Barta's bound for the XXZ model on an 11-site fragment of the face-centred cubic lattice

For 11 spins 1/2, H = Σ (−SᵢˣSⱼˣ − SᵢʸSⱼʸ + SᵢᶻSⱼᶻ) over 16 bonds: 1–4, 1–6, 2–4, 2–5, 2–6, 2–7, 3–5, 3–7, 4–6, 4–8, 5–7, 5–9, 6–10, 7–11, 8–10, 9–11. Bound the lowest energy E with total Sᶻ = 1/2, and the step from E to the lowest energy with Sᶻ = 3/2.

Bounds are rounded outwards (lower ones down, upper ones up) unless marked “about”. Errors and the step's range come from the printed bounds.

Every exchange element is −1/2, though the graph has odd loops, so E ≥ min Hψ/ψ for any ψ > 0 on the 462 configurations with 5 spins down. If a counts antiparallel bonds, ψ = 1 has Hψ/ψ = 4 − a. As a is at most 12 and averages 16×2×5×6/(11×10) = 96/11, −8 ≤ E ≤ −4.727.

Take ψ = tᵃ with t = 1.26. Exchanging an antiparallel bond's spins adds −½t^(the change in a) to the diagonal energy. The worst configuration at each a:
a | configurations | down spins of the worst | Hψ/ψ
12 | 40 | {2,3,6,8,9} | −2 − ½(4 + 8t⁻²) ≥ −6.520
10 | 162 | {1,2,5,7,8} | −1 − ½(3t² + 5 + 2t⁻²) ≥ −6.512
8 | 196 | {2,4,5,8,9} | −½(8t²) ≥ −6.351
6 | 56 | {3,5,8,9,10} | 1 − ½(3t⁴ + 3t²) ≥ −5.163
4 | 6 | {2,4,6,8,10} | 2 − ½(2t⁴ + 2t²) ≥ −2.109
2 | 2 | {1,4,6,8,10} | 3 − ½(2t⁴) ≥ 0.479
So E ≥ −6.520. Raising t worsens the row a = 10, and lowering it a = 12. Numerically, those values of a hold 42% and 47% of the true state's weight.

For comparison, H is half the sum of the stars of 2 and 4 bonds around every site, with the minima −(2 + 2)/4 and −(4 + 2)/4, so E ≥ ½(−6×1 − 5×1.5) = −6.75.

The eigenvector certifies −5.95092 ≤ E ≤ −5.95091. Barta's and Rayleigh's bounds, each optimized, with parameters counted after symmetry and errors relative to that upper end:
  tᵃ (1 parameter): −6.515 (9.5%) and −5.765 (3.1%)
  a factor per bond and site (8 parameters): −6.297 (5.8%) and −5.849 (1.7%)
  + pairs at distance 2 (12 parameters): −6.098 (2.5%) and −5.9459 (0.084%)
  + all pairs (14 parameters): −6.093 (2.4%) and −5.9459 (0.084%)
Rayleigh's best t is about 1.429, and at its unrounded value Barta's bound is about −8.3.

With 4 spins down, such functions give [−5.467, −5.3394]. So by them alone the step lies between −5.467 + 5.9459 = 0.4789 and −5.3394 + 6.093 = 0.7536. That sector's eigenvector certifies [−5.34247, −5.34246], and the two eigenvectors narrow the difference to [0.60844, 0.60846].